A spin-1 Coulomb problem with Weyl spin–orbit coupling

In effective atomic units, H = ½p² + S·p − 1/r, with spin-1 matrices S. Enclose E, the lowest level with total angular momentum J = 3, in the 3D continuum.

Bounds are rounded outwards (lower ones down, upper ones up), and each ε up to which W ≥ 0 is proved is rounded down. Gaps and percentages come from the printed numbers.

Without the attraction, H₀ has the lowest band ½p² − √(p_x² + p_y² + p_z²). Its minimum is at |p| = 1, where the energy is E₀ = −1²/2 = −0.5.

Absorbing the coupling into a matrix gauge field costs at most (1 + 1)/2, so the diamagnetic inequality gives E ≥ −0.5 − 1 = −1.5. Giving 0.125p² to the attraction puts its lowest level in this sector, n = 3, at −(1/18)/0.25. Then the band of H₀ − 0.125p² starts at −1²/1.5 = −2/3. Together, E ≥ −0.8889. From above, the trial function r² e^(−λr) with nℓ = 3d has ⟨H⟩ = 0.5λ² − (1/3)λ, and λ = 0.33 gives E ≤ −0.0555.

To prove E ≥ ε, show that H − ε has no negative eigenvalue. For a share t of the kinetic energy, write H − ε = [t(p² + λ²)/2 − 1/r] + W. The bracket is diagonal in the Sturmians, which are Coulomb functions with the common exponent λ and ⟨1/r⟩ = 1, here times i^ℓ. Its entries are tλn − 1, with n = radial nodes + ℓ + 1, so only the first few are negative. If W ≥ 0, then W ≥ WP(PWP)⁻¹PW for any projector P (Aronszajn), and with P on a few Sturmians that leaves a finite matrix. For one function φ, with w = ⟨s, Wφ⟩ on each Sturmian s, the determinant changes sign, so that one negative eigenvalue is lifted, if ⟨φ, Wφ⟩ + Σw²/(tλn − 1) < 0. Sturmians left out of a table have w = 0.

Take t = 0.215, λ = 1.3 and ε = −0.819. Then the band of H₀ − 0.1075p² starts at −1²/1.57 = −100/157. That is at least ε + tλ²/2 = −0.637325, so W ≥ 0. For the single Sturmian φ with nℓ = 3d,
  Wφ = [3.0615/r − 0.026 + S·p]φ.
The table has each operator's element between s and φ at λ = 1. By scaling, w is their sum with the weights −0.026/1.3 = −0.02 and 1, plus 3.0615 for s = φ.
s (nℓ) | overlap | S·p | w | tλn − 1 | w²/(tλn − 1)
3d | 3 | 0 | 3.002 | −0.1615 | −55.80
4d | −√6/2 | 0 | 0.02449 | 0.118 | 0.0051
4f | 0 | −√6 | −2.449 | 0.118 | 50.83
The last column and ⟨φ, Wφ⟩ = 3.002 add up to −2.0 < 0. That lifts the bracket's only negative entry, so E ≥ −0.819.

Now P takes all Sturmians with n ≤ N. The upper bound is Rayleigh–Ritz's in the same shells, with its own λ, and both are checked in interval arithmetic.
N | functions | λ | t | lower | upper | gap/binding | seconds, given λ
3 | 1 | 1.3 | 0.215 | −0.819 | −0.05 | 3.0 | 0.009
4 | 3 | 1.3 | 0.2 | −0.795 | −0.50 | 1.1 | 0.008
5 | 6 | 1.2 | 0.201 | −0.773 | −0.735 | 0.15 | 0.009
7 | 12 | 1.2 | 0.194 | −0.7608 | −0.7558 | 0.019 | 0.009
9 | 18 | 1.2 | 0.193 | −0.75903 | −0.75843 | 0.0023 | 0.009
12 | 27 | 1.2 | 0.193 | −0.7588012 | −0.758779 | 8.6e-5 | 0.01
16 | 39 | 1.2 | 0.193 | −0.75879302 | −0.75879280 | 8.5e-7 | 0.01
The binding energy obeys 0.25879280 ≤ E₀ − E ≤ 0.25879302, and relative gaps use its lower end. The earlier lower bounds fall short of the best upper one by 286% (diamagnetic inequality), 50% (shared kinetic energy) and 23% (one-function projection).

Perturbation theory from −1/18 adds −2 (ℓ = 3) at second order. Its total, −2.06, is below the best lower bound by 503% of the binding energy.

At N = 12 and λ = 1.2, a small t leaves more Sturmians with tλn < 1, and a large t makes W ≥ 0 fail sooner:
t | 1/(tλ) | W ≥ 0 is proved up to ε = | lower
0.02 | 41.7 | −0.5247 | none found
0.05 | 16.7 | −0.5624 | none found
0.1 | 8.33 | −0.6276 | −0.75891
0.193 | 4.32 | −0.7586 | −0.7588012
0.38 | 2.19 | −1.0801 | −1.081

The best Ritz function's moments (uncertified), with the first trial's in brackets, are ⟨1/r⟩ ≈ 0.315 (0.110), ⟨r⟩ ≈ 3.52 (10.6) and ⟨S·p⟩ ≈ −1.20 (0). The weights of ℓ = 2, 3 and 4 are 0.3189, 0.4927 and 0.1884.

Other levels, bounded the same way:
sector | level | lower | upper | level − E ≥ | ≤
J = 1 | 1 | −1.29247 | −1.29246 | −0.53368 | −0.53366
J = 2 | 1 | −0.87781 | −0.87780 | −0.11902 | −0.11900

Varying a factor on the coupling:
factor | E₀ | binding at least | at most
0.3 | −0.045 | 0.10993 | 0.10994
0.7 | −0.245 | 0.19669 | 0.19670
1 | −0.5 | 0.25879 | 0.25880
1.4 | −0.98 | 0.33805 | 0.33806